Free energy of the spin-½ Heisenberg model on the bilayer triangular lattice with two types of bond at T = 5

The infinite bilayer triangular lattice has sites A and B in each cell (x,y). With a bare letter meaning cell 0, the bonds of type 1 are the translates of A–A(1,0), A–A(0,1), A–B, B–B(1,0) and B–B(0,1); those of type 2 are the translates of A–A(1,−1) and B–B(1,−1). Each site has Pauli matrices σ = (X, Y, Z), and H is the sum of σᵢ·σⱼ over bonds of type 1 and −(1/2) σᵢ·σⱼ over bonds of type 2. Bound f = −T ln tr e^(−H/T) per site.

Bounds are rounded outwards (lower ones down, upper ones up). Gaps and their scale Δ come from the printed numbers, and Δ is rounded up.

Cover the lattice with copies of a tile of N sites. The product of their Gibbs states gives Nf ≤ −T ln tr e^(−H_tile/T) + ⟨cut bonds⟩ (Gibbs–Bogoliubov). For a lower bound, put bonds related by H's symmetries in one class, and divide each coupling in the tile by the share of its class that the tiles keep. H is then the mean of that tiling's symmetric images, and as f is concave in H, Nf is at least the scaled tile's free energy.

The tile 1 = A, 2 = B has these levels.
total spin 0: −3
total spin 1: 1
The trace is e^(3/5) + 3e^(−1/5) ≈ 4.2783, and the cut bonds average zero, so f ≤ −3.6338. It lacks a class of bond, and so gives no lower bound.

The tile 1 = A(0,−1), 2 = B(0,−1), 3 = A, 4 = B, repeated by (1,0) and (0,2), has these levels.
total spin 0: −8, 0
total spin 1: −4, 0 (×2)
total spin 2: 4
The trace is e^(8/5) + 3e^(4/5) + 7 + 5e^(−4/5) ≈ 20.876, so f ≤ −3.7982.

The tile 1 = A, 2 = B, 3 = A(1,0), 4 = B(1,0), 5 = A(0,1), 6 = B(0,1), repeated by (3,0) and (1,1), has these levels.
total spin 0: −8 − 2√7, −4, −8 + 2√7, 0, 2
total spin 1: the characteristic polynomial has the factor E⁴ + 10E³ − 28E² − 280E − 128, and the levels are −10.167, −1 − √17, −4.782, −4 (×2), −0.484, 2, −1 + √17, 5.434
total spin 2: −4, 0, 2 (×2), 6
total spin 3: 6
With them unrounded, the trace is e^(2.66) + 3e^(2.03) + 3e^(1.02) + 3e^(0.96) + 12e^(4/5) + … ≈ 106.71, so f ≤ −3.8917. Scaling 1–3, 2–4, 1–5, 3–5, 2–6, 4–6 by 3 makes the trace e^(6.07) + 3e^(5.33) + 3e^(2.24) + 12e^(2) + 3e^(1.91) + … ≈ 1215.1, so f ≥ −5.9189.

These are the bounds from the tiles found to keep the most squared coupling, with times that leave out that search.
N | bonds kept | f ≥ | f ≤ | time
2 | 1 of 7 | – | −3.6338 | <0.01 s
4 | 4 of 14 | – | −3.7982 | <0.01 s
6 | 9 of 21 | −5.9189 | −3.8917 | 0.03 s
8 | 14 of 28 | −5.3847 | −4.0042 | 0.05 s
10 | 19 of 35 | −5.2588 | −4.0168 | 0.2 s
12 | 24 of 42 | −5.1086 | −4.0694 | 3 s

Now order the sites by y, then x, then letter. Give each a shield, a few earlier sites, and let h be its bonds to earlier sites. By strong subadditivity, f is at least the mean over sites of ⟨h⟩ − T[S(site and shield) − S(shield)]. Each term alone is at least −T ln λmax(R), where R is e^(−h/T) traced over the site.
A has the earlier neighbours A(−1,0), A(1,−1), A(0,−1), and R has eigenvalues 2.028 (×2), 2.321 (×4), 2.584 (×2). Its shield then grows by B(−1,0), B(0,−1), B(1,−1).
B has the earlier neighbours A, B(−1,0), B(1,−1), B(0,−1), and R has eigenvalues 2.126 (×6), 2.296 (×2), 2.620 (×5), 2.989 (×3). Its shield then grows by B(2,−1), A(1,−1).
So −(5/2) ln(2.584 × 2.989) gives f ≥ −5.12. The Markov entropy decomposition instead minimizes that mean over density matrices that agree wherever their images under H's symmetries overlap, with shields grown to k sites. Its gap to the best tiling's f ≤ −4.0694 is given relative to Δ = 1.09, the most that the best lower bound lets f lie below −T ln 2.
k | unknown averages | f ≥ | gap/Δ | time
3 | 25 | −4.7748 | 65% | 0.3 s
4 | 38 | −4.6810 | 56% | 0.3 s
5 | 158 | −4.5907 | 48% | 2 s
6 | 502 | −4.5467 | 44% | 8 s

These are some uncertified averages in the density matrices that attain those bounds, with a dash where none of them holds the sites.
average | k = 3 | k = 4 | k = 6
⟨XX⟩ on A, A(1,0) | −0.311 | −0.304 | −0.285
⟨XX⟩ on A, B | −0.331 | −0.305 | −0.262
⟨XX⟩ on A, A(1,−1) | 0.228 | 0.228 | 0.188
⟨ZZ⟩ on A, B(−1,0) | 0.307 | 0.219 | 0.139
⟨ZZ⟩ on A(−1,0), A(1,−1) | −0.479 | −0.442 | −0.193
⟨ZZ⟩ on A(1,−1), B(−1,0) | – | 0.320 | 0.208
⟨ZZ⟩ on A(0,−1), B(−1,0) | −0.434 | −0.419 | −0.140

With translations as the only lattice symmetry, k = 5 gives −4.6213. For comparison, the high-temperature series −T ln 2 − (33/8)T⁻¹ − (43/8)T⁻² + (245/64)T⁻³ is no bound. It is set beside the bounds on f here.
T | k = 5 ≥ | tiles ≤ | series
20 | −14.090 | −14.000 | −14.082
10 | −7.423 | −7.217 | −7.394
5 | −4.591 | −4.069 | −4.475
5/2 | −4.007 | −2.925 | −3.998
5/4 | −4.139 | −2.691 | −5.646